Closing an energy window from both sides: two C–H σ bonds and one lone pair of methyl vinyl ether

Methyl vinyl ether (C₃H₆O, SMILES COC=C, with its heavy atoms numbered from the left). Bond lengths in Å: C1–H6, C1–H7 1.10. We keep 6 electrons in 5 localized RHF/cc-pVDZ orbitals, and freeze the other 26. Filled in the mean field: 1 = σ(C1–H6), 2 = σ(C1–H7), 3 = p(O). Empty: 4 = σ*(C1–H6), 5 = σ*(C1–H7).

H = Σ h_pq E_pq + ½ Σ (pq|rs)(E_pq E_rs − δ_qr E_ps), where E_pq = a_p†a_q + b_p†b_q, and a and b annihilate up and down electrons. Our bounds are for this finite model, defined by these rounded integrals, with h_pq = h_qp, (pq|rs) = (qp|rs) = (rs|pq) and all others zero. Repulsion integrals under 8 were replaced by their mean field. All energies are in millihartree.
h11 = −2750, h22 = −2750, h33 = −2394, h44 = −1890, h55 = −1890, h12 = −149, h13 = 56, h14 = −256, h15 = −33, h23 = −56, h24 = −33, h25 = −256, h34 = 11, h35 = −11, h45 = 20
(11|11) = 703, (11|22) = 407, (11|33) = 282, (11|44) = 633, (11|55) = 415, (22|22) = 703, (22|33) = 282, (22|44) = 415, (22|55) = 633, (33|33) = 737, (33|44) = 290, (33|55) = 290, (44|44) = 623, (44|55) = 424, (55|55) = 623
(12|12) = 16, (14|14) = 153, (15|15) = 20, (24|24) = 20, (25|25) = 153, (34|34) = 8, (35|35) = 8, (45|45) = 21
(11|12) = 19, (11|13) = 8, (11|24) = 30, (11|25) = 94, (11|34) = −23, (11|35) = 11, (22|12) = 19, (22|14) = 94, (22|15) = 30, (22|23) = −8, (22|34) = −11, (22|35) = 23, (33|13) = −8, (33|14) = 41, (33|15) = −9, (33|23) = 8, (33|24) = −9, (33|25) = 41, (33|34) = 45, (33|35) = −45, (33|45) = −17, (44|12) = 12, (44|24) = 21, (44|25) = 100, (44|34) = −22, (44|35) = 9, (55|12) = 12, (55|14) = 100, (55|15) = 21, (55|34) = −9, (55|35) = 22
(12|14) = 8, (12|15) = 15, (12|24) = 15, (12|25) = 8, (12|45) = 14, (13|14) = −10, (14|25) = 41, (15|24) = 14, (15|45) = 18, (23|25) = 10, (24|45) = 18

We want a narrow window on the energy E of the lowest singlet. Is the lower bound or the trial state more at fault? The variational 2-RDM (two-electron reduced density matrix) lower bound, or bootstrap, is a semidefinite program. Its unknowns are the one- and two-body moments (expectation values), and it minimizes ⟨H⟩ under conditions that the true state meets. The moments that it finds, the minimizer, need not be those of any state. They can be taken real, and averaged over spin rotations. We start with the sum rules ⟨N⟩ = 6, ⟨E_pq N⟩ = 6⟨E_pq⟩ and ⟨S²⟩ = 0, and with ⟨O†O⟩ ≥ 0 for every O that removes two electrons (the P condition), adds two (Q) or moves one (G). At each step we try further conditions, going on to larger ones, up to a limit, if none gains much. We shortlist them by their results, and from that list keep the cheapest that gains at least half as much as the best. We then try some larger trial states, and take the smallest that would gain more than that condition did. As if full CI were out of reach, we allow at most 42 coefficients.

For orbital 1, say, α1 = a1†a1, β1 = b1†b1, α1′ = 1 − α1, n1 = E11, m1 = 2 − n1, S1 is its spin, and z1, s1 and d1 project on zero, single and double occupation. A configuration lists the number of electrons in each orbital. The upper bound comes from a cheap configuration-interaction (CI) trial state, here CI in the configurations 22200, 02220 and 20202, at −9820.420. Its main configurations, with their weights rounded down, are 22200 98.4%, 02220 0.79%, 20202 0.79%. We start from the minimizer's likeliest configuration, and add others, now and later, in order of their gains in perturbation theory. Numbers are computed in floating point unless they are called proved. Proved bounds are rounded outwards. Unproved energies and gains can be off by 1 in their last digit, as we round them so that they add up. Working uses the printed numbers, an expectation value given without working uses the unrounded moments, and a 0 may be a small number rounded.

Step 1. P, Q and G give −9824.566, which leaves a gap of 4.146. We show a few of the moments, rounded, in units of 10⁻⁵. We mostly pick ones that differ a lot from the trial state's, or that a test below depends on.
moment | meaning | trial state | minimizer
z1 | σ(C1–H6) empty | 790 | 881
m1n5 | holes in σ(C1–H6) times electrons in σ*(C1–H7) | 0 | 430
m2n4 | holes in σ(C1–H7) times electrons in σ*(C1–H6) | 0 | 430
S1·S2 | spin correlation of σ(C1–H6) and σ(C1–H7) | 0 | −46
E21² | a pair from σ(C1–H6) to σ(C1–H7) | 0 | 499
E12E54 | electrons from σ(C1–H7) to σ(C1–H6) and from σ*(C1–H6) to σ*(C1–H7) | 0 | −1270
E41E52 | electrons from σ(C1–H6) to σ*(C1–H6) and from σ(C1–H7) to σ*(C1–H7) | 0 | −5561
Against the trial state, the minimizer changes the terms of H that move no electrons by +4.47. Among the others, it saves most on moving two electrons from σ(C1–H6) and σ(C1–H7) to σ*(C1–H6) and σ*(C1–H7) (−4.91).
With K = n4 + n5 electrons excited, ⟨K(K − 1)⟩/⟨K⟩ would be 1 for double excitations alone. It is 1.00 in the trial state and 1.20 in the minimizer, whose excitations come in larger bunches.

Erdahl's T1 condition is ⟨O†O + OO†⟩ ≥ 0 for any sum O of products of three annihilators. The three-body terms cancel. T2 is like T1, but for products of a creator followed by two annihilators. The negative eigenvalues of the whole T1 matrix, over spin orbitals, add up to −911 in those units, with most weight on products of the orbitals 145 (16%), 245 (16%), 124 (16%) and 125 (16%). Those of T2 add up to −5504, led by 4†25 (7%), 5†14 (7%), 1†25 (7%) and 2†14 (7%).

To find the numbered tests, we scan thousands of simple inequalities at the minimizer, and pick a few that it breaks, favouring short ones with a large estimated gain.

(1) The spin of σ(C1–H6) can't pair fully with σ(C1–H7) and σ*(C1–H6) at once. They have spin j ≤ 1, and its product with a spin ½ is at least −(j + 1)/2. So S1·(S2 + S4) ≥ −s1.
⟨s1 + S1·S2 + S1·S4⟩ = 68 + (−46) + (−43) = −21, which is impossible. The trial state gives 0.

(2) This tests the amplitude for moving two electrons from σ(C1–H7) and σ*(C1–H6) to σ(C1–H6) and σ*(C1–H7) with the T2 operators u = b1†a1a4, v = b1†a2a5 and w = b2†a1a5, writing (u,v) for ⟨u†v + vu†⟩.
(u,u) = ⟨α1β1′α4 + α1′β1α4′⟩ = ⟨α1′ − α1′β1′ − α1′α4 + β1′α4⟩ = 915 − 881 − 911 + 882 = 5
(v,v) = ⟨β1′α2α5 + β1α2′α5′⟩ = ⟨α2′ − β1′α2′ + β1′α5 − α2′α5⟩ = 915 − 120 + 121 − 911 = 5
(w,w) = ⟨α1β2′α5 + α1′β2α5′⟩ = ⟨α1′ − α1′β2′ − α1′α5 + β2′α5⟩ = 915 − 120 − 94 + 882 = 1583
(u,v) = ⟨a2†a5†a4a1⟩ = −4
(u,w) = ⟨−a5†b1†b2a4⟩ = 251
(v,w) = ⟨−a2†b2†b1a1⟩ = −249
For O = 4u − 3v − w, (O,O) = 16(5) + 9(5) + 1583 − 24(−4) − 8(251) + 6(−249) = −1698, which is impossible. The trial state gives 1581. Mixing in 1698/3279 ≈ 52% of the trial state would repair it, so alone it can close at most that much of the gap.

Braces limit O to some orbitals. Three sets in braces give the orbitals for each of O's three factors. Doublet or quartet limits O to that spin. We can ask that a few orbitals have a positive reduced density matrix, with only the electron numbers and spins that the other orbitals can complete. Its higher moments are new unknowns, shared with any other condition on those orbitals.
A condition's cost is its number of Lagrange multipliers: one for an equation or inequality, and r(r + 1)/2 for each spin block with r rows, which makes 1000 for P, Q and G. Its least eigenvalue is that of its matrix at the current minimizer, in the moments' units, with a row for each distinct product of operators. Its gain is the rise in the bound when we add it and solve again. A density matrix has a row for each allowed state. Higher moments are chosen to make the least eigenvalue as large as possible, even where kept conditions share them.
To search for good orbitals for a type of condition, we estimate the gains of many choices, solve with up to three of the most promising, and list the best. Other candidates may just take the orbitals of a numbered test. In all we solve with 14 conditions, and list 7.
condition | cost | least eigenvalue | gain
(2) alone | 1 | – | 0.667
(2) with any coefficients | 6 | −67 | 0.697
quartet T2 on {2}†{1,4,5}{2,4,5} | 21 | −31 | 0.277
T1 on {2,4,5} | 37 | −34 | 0.168
density matrix of {1,2,4} | 91 | −6.6 | 0.660
density matrix of {1,2,5} | 91 | −6.6 | 0.660
T2 on {1,4}†{1,5}{2,5} | 126 | −85 | 0.421
We keep (2) alone, and the gap falls to 3.479.

We can also lower the upper bound. The trial state has 3 coefficients, one for each spin-adapted configuration, and we try some with more.
trial state | coefficients | fall in energy
the same CI with 11211, 00222, 20220 and 02202 added | 8 | 2.658
CI with a fixed number of electrons in each group of orbitals (2 in {1,4}, 2 in {2,5}, 2 in {3}) | 10 | 2.397
CI with no singly occupied orbital (DOCI) | 10 | 0.511
multireference CISD (up to two electrons moved from 22200 or 02220) | 39 | 3.051
We move to the same CI with 11211, 00222, 20220 and 02202 added, at −9823.078, and the gap falls to 0.821.

Step 2.
moment | meaning | trial state | minimizer
d4 | σ*(C1–H6) doubly occupied | 796 | 857
m1m2 | holes in σ(C1–H6) times holes in σ(C1–H7) | 154 | 292
m2n4 | holes in σ(C1–H7) times electrons in σ*(C1–H6) | 177 | 323
E21 | an electron from σ(C1–H6) to σ(C1–H7) | 0 | 333
E12E54 | electrons from σ(C1–H7) to σ(C1–H6) and from σ*(C1–H6) to σ*(C1–H7) | −1126 | −1213

The negative eigenvalues of T1 add up to −571, led by 245 (20%), 124 (19%), 145 (15%) and 125 (13%). Those of T2 add up to −3073, led by 5†14 (8%), 1†25 (7%), 4†14 (7%) and 4†45 (6%).

(3) This tests the amplitude for moving two electrons from σ(C1–H7) and σ*(C1–H6) to σ(C1–H6) and σ*(C1–H7) with the T2 operators u = b4†a1a4 and v = b5†a2a4.
(u,u) = ⟨α1α4β4′ + α1′α4′β4⟩ = ⟨α4 − α1′α4 + α1′β4 − α4β4⟩ = 903 − 882 + 844 − 857 = 8
(v,v) = ⟨α2α4β5′ + α2′α4′β5⟩ = ⟨α4 − α2′α4 + α2′β5 − α4β5⟩ = 903 − 68 + 852 − 85 = 1602
(u,v) = ⟨−a1†b5†b4a2⟩ = 220
For O = 7u − v, (O,O) = 49(8) + 1602 − 14(220) = −1086, which is impossible. The trial state gives 10.4.

(4) The spin of σ(C1–H7) can couple to σ*(C1–H6) only while that holds one electron, and S2·S4 is −¾ in a singlet and ¼ in a triplet. So S2·S4 ≤ ¼ s4.
⟨¼ s4 − S2·S4⟩ = ¼(92) − 37 = −14, which is impossible. The trial state gives 0.9.

We solve with 14 conditions, and list 8.
condition | cost | least eigenvalue | gain
(3) alone | 1 | – | 0.033
(2) with any coefficients | 6 | −12 | 0.030
(4) for every choice of orbitals | 20 | – | 0.003
quartet T2 on {1,2,4,5}†{1,5}{2,5} | 78 | −24 | 0.128
T2 on {4}†{2,5}{1,2,4} | 81 | −34 | 0.073
(3) for every choice of orbitals | 120 | – | 0.035
density matrices of {1,2,4} and {1,2,5} | 182 | −3.7 | 0.162
T1 on {1,2,4,5} | 220 | −51 | 0.314
The last addition has cut the gain of (2) with any coefficients from 0.697 to 0.030. We keep the density matrices of {1,2,4} and {1,2,5}, and the gap falls to 0.659.

trial state | coefficients | fall in energy
the same CI with 11220 and 11202 added | 10 | 0.219
the same CI with 11220, 11202, 22020 and 22002 added | 12 | 0.268
multireference CISD (up to two electrons moved from 22200 or 02220) | 39 | 0.393
CI with at most two singly occupied orbitals | 40 | −1.797
We move to the same CI with 11220 and 11202 added, at −9823.297, and the gap falls to 0.440.

Step 3.
moment | meaning | trial state | minimizer
d4 | σ*(C1–H6) doubly occupied | 815 | 851
m1m2 | holes in σ(C1–H6) times holes in σ(C1–H7) | 166 | 250
n4n5 | electrons in σ*(C1–H6) times electrons in σ*(C1–H7) | 153 | 247
E41² | a pair from σ(C1–H6) to σ*(C1–H6) | −17827 | −18067
E12E54 | electrons from σ(C1–H7) to σ(C1–H6) and from σ*(C1–H6) to σ*(C1–H7) | −1127 | −1208
Against the trial state, the minimizer changes the terms of H that move no electrons by +1.03. Among the others, it saves most on moving a pair from σ(C1–H6) to σ*(C1–H6) (−0.37), then a pair from σ(C1–H7) to σ*(C1–H7) (−0.36), then two electrons from σ(C1–H6) and σ(C1–H7) to σ*(C1–H6) and σ*(C1–H7) (−0.19).

The negative eigenvalues of T1 add up to −404, led by 125 (19%), 124 (19%), 145 (16%) and 245 (16%). Those of T2 add up to −2110, led by 4†25 (7%), 5†14 (7%), 2†14 (6%) and 1†25 (6%).

(5) This tests the amplitude for moving two electrons from σ(C1–H7) and σ*(C1–H6) to σ(C1–H6) and σ*(C1–H7) with the T2 operators u = b4†a2a4, v = b5†a2a5 and w = b4†a1a5.
(u,u) = ⟨α2α4β4′ + α2′α4′β4⟩ = ⟨α4 − α2′α4 + α2′β4 − α4β4⟩ = 906 − 61 + 77 − 851 = 71
(v,v) = ⟨α2α5β5′ + α2′α5′β5⟩ = ⟨α5 − α2′α5 + α2′β5 − α5β5⟩ = 906 − 882 + 849 − 850 = 23
(w,w) = ⟨α1β4′α5 + α1′β4α5′⟩ = ⟨α5 + α1′β4 − α1′α5 − β4α5⟩ = 906 + 849 − 61 − 81 = 1613
(u,v) = ⟨−a4†b5†b4a5⟩ = −38
(u,w) = ⟨a1†a5†a4a2⟩ = −380
(v,w) = ⟨−a1†b5†b4a2⟩ = 224
For O = 3u − 2v + w, (O,O) = 9(71) + 4(23) + 1613 − 12(−38) + 6(−380) − 4(224) = −376, which is impossible. The trial state gives 13.

We solve with 7 conditions, and list 5.
condition | cost | least eigenvalue | gain
(5) for every choice of orbitals | 120 | – | 0.120
T2 on {4,5}†{1,2}{4,5} | 172 | −28 | 0.139
T1 on {1,2,4,5} | 220 | −39 | 0.192
density matrices of {1,4,5}, {2,3,4} and {2,4,5} | 273 | −1.8 | 0.054
quartet T2 on {1,2,4,5} | 300 | −41 | 0.207
We keep (5) for every choice of orbitals, and the gap falls to 0.320.

trial state | coefficients | fall in energy
the same CI with 12120 and 21102 added | 12 | 0.050
the same CI with 12120, 21102, 22020 and 22002 added | 14 | 0.104
the same CI with 12120, 21102, 22020, 22002, 22110, 22101, 20211 and 02211 added | 18 | 0.142
CISD (up to two electrons moved from 22200) | 28 | −0.094
We move to the same CI with 12120, 21102, 22020, 22002, 22110, 22101, 20211 and 02211 added, at −9823.439, and the gap falls to 0.178.

We stop here, as the gap is under 0.3.

T2′ extends T2 by letting each of its two squares add its own single annihilators, on any of the same orbitals, to O.
These three additions cost 303. Leaving out each addition in turn would lose 0.000, 0.231 and 0.120. So (2) could now be dropped. For comparison, with the last trial state, P, Q and G would leave 0.076 with all of T1 at a cost of 875, or 0.035 with all of T2′ at a cost of 10455.

For the conditions that we kept, the Lagrange multipliers write H as a constant plus terms with nonnegative expectation values (a sum-of-squares certificate, too long to print). Rounding them and the trial state, checking in exact arithmetic and rounding the result outwards proves −9823.617 ≤ E ≤ −9823.439.
Evaluating the certificate in the trial state shows where the remaining gap is, rounded so as to add up: 0.013 in P, 0.025 in Q, 0.087 in G, 0.040 in the density matrices of {1,2,4} and {1,2,5} and 0.013 in (5) for every choice of orbitals. The other condition has under 0.001. Full CI, which is affordable here, gives −9823.473, so 0.034 of the gap is the trial state's own error.